Is there a gap in a four-state chain with the moves 02 ↔ 12, 03 ↔ 22 and 10 ↔ 23?

Each site of an infinite chain has the states |0⟩, |1⟩, |2⟩, |3⟩, and H = Σhᵢ, where hᵢ acts on 2 consecutive sites as 3P₁ + P₂ + P₃ + P₄, with orthogonal projectors on
P₁: 3|02⟩ − 2|12⟩
P₂: |03⟩ − |22⟩
P₃: 3|10⟩ − |23⟩
P₄: the span of |13⟩, |20⟩, |33⟩
Bound Δ, the infimum of the positive spectrum over all finite defects and domain walls between zero-energy states.

All bounds are rounded outwards (lower ones down, upper ones up). The percentage width comes from the printed bounds.

Up to period 3, the repeating patterns on which no term acts are 0 and 1.

Upper bounds. H maps a finite defect in such patterns only to other shapes and positions of it, and any positive level among these is at least Δ. A search of hundreds of defects for low levels gave these examples:
- …000 1 000…, …000 23 000…, …000 123 000… and …000 11 000… form a closed class, which stays in place. On it 130H = [[117,−39,0,0], [−39,283,−180,0], [0,−180,133,−39], [0,0,−39,117]]. Here there is 1 zero mode, and the next level is (20 − √130)/10 ≤ 0.8599.
- …000 202 111…, …000 212 111…, …000 1202 111… and …000 1212 111… form a closed class, which stays in place. On it 13H = [[67,−18,−18,0], [−18,39,0,−18], [−18,0,52,−18], [0,−18,−18,24]]. Here the lowest level is (26 − 2√130)/13 ≤ 0.2459.
- …000 10101 000… belongs to a closed class of 36 shapes, which stays in place. Here there is 1 zero mode, and the next level is at most 0.1319.
- …000 3 111… reaches more than 1000 shapes. Keeping 3, 10, 40, 200, 1000 of them, always adding the narrowest neighbour (widths up to 3, 4, 6, 8, 10), and minimizing ⟨H²⟩/⟨H⟩, which ignores zero modes, gives Δ ≤ 0.419, 0.133, 0.018264, 0.0182487, 0.0182487.

On 3 sites, h₁+h₂ splits the strings on which it acts into connected classes. Those with the lowest nonzero levels are:
003 022 103 122 233: [[65,−65,0,0,0], [−65,335,0,−180,0], [0,0,182,−65,−39], [0,−180,−65,185,0], [0,0,−39,0,143]]/130, characteristic polynomial (x − 1)(520x⁴ − 3120x³ + 5174x² − 2496x + 243), eigenvalues 0.129, 0.598, 1, 1.68, …
010 023 110 123: [[117,−39,0,0], [−39,283,0,−180], [0,0,117,−39], [0,−180,−39,133]]/130, characteristic polynomial x(x − 1)(10x² − 40x + 27), eigenvalues 0, (20 − √130)/10, 1, (20 + √130)/10
013 (and 12 more with this spectrum): 1
030 220: [[1,−1], [−1,3]]/2, characteristic polynomial 2x² − 4x + 1, eigenvalues (2 − √2)/2, (2 + √2)/2
032 203 222: [[1,0,−1], [0,3,−1], [−1,−1,2]]/2, characteristic polynomial (x − 1)(4x² − 8x + 1), eigenvalues (2 − √3)/2, 1, (2 + √3)/2
033 210 223: [[15,0,−5], [0,9,−3], [−5,−3,6]]/10, characteristic polynomial (x − 1)(20x² − 40x + 9), eigenvalues (10 − √55)/10, 1, (10 + √55)/10
102 112 232: [[387,−180,−39], [−180,120,0], [−39,0,13]]/130, characteristic polynomial x(130x² − 520x + 147), eigenvalues 0, 0.306, 3.69
202 212: [[40,−18], [−18,12]]/13, characteristic polynomial 13x² − 52x + 12, eigenvalues (26 − 2√130)/13, (26 + 2√130)/13

Lower bounds. Let εₘ be the least nonzero level of m consecutive terms with open ends. Terms more than 1 apart commute, so their products are ≥ 0, and ‖h‖ ≤ 3. Squaring the block and adding its translates, as Knabe did, then gives Δ ≥ (mεₘ − 3)/(m − 1), which no length below makes positive. More flexibly, a semidefinite program makes Σᵢⱼhᵢhⱼ/(m − |i − j|) − γΣhᵢ/m + Y⊗1 − 1⊗Y ≥ 0 on the block, where Y acts on the excited states of m − 1 terms, within each class of strings that they connect. Over all translates Y cancels and only distant products are missing, so H² ≥ γH and Δ ≥ γ.
m | largest matrix | εₘ ≥ | in the class of | unknowns in Y | γ | seconds
2 | 5 | 0.1294 | 003 | 6 | fails (≈ −0.72) | 0.04
3 | 12 | 0.0182 | 0003 | 68 | fails (≈ −0.088) | 0.1
4 | 29 | 0.0182 | 00031 | 499 | 0.0116 | 2
5 | 70 | 0.0182 | 000311 | 3382 | 0.0182439 | 18

What mattered at m = 4. Each version of that inequality is limited by a worst block state (uncertified), whose products at distance 0, 1, … add up to about the best γ, in units of its energy. With Y = 0 it has 11, 31, 39, 19% of its energy on successive terms (averaged over degenerate states), whereas Y forces equal shares.
version | % of its energy in the leading parts of h | products by distance | γ
Y = 0 | P₃: 39, P₂: 37, P₁: 23, P₄: 1 | 1.452, −1.976, 0.133, ≈0 | none
no products beyond distance 1 | P₂: 49, P₄: 26, P₃: 18, P₁: 7 | 1.145, −1.318 | none
full | P₃: 44, P₂: 33, P₁: 19, P₄: 4 | 1.3724, −1.4435, 0.0810, 0.0017 | 0.0116

So 0.0182439 ≤ Δ ≤ 0.0182487, a width of 0.026% of the upper bound.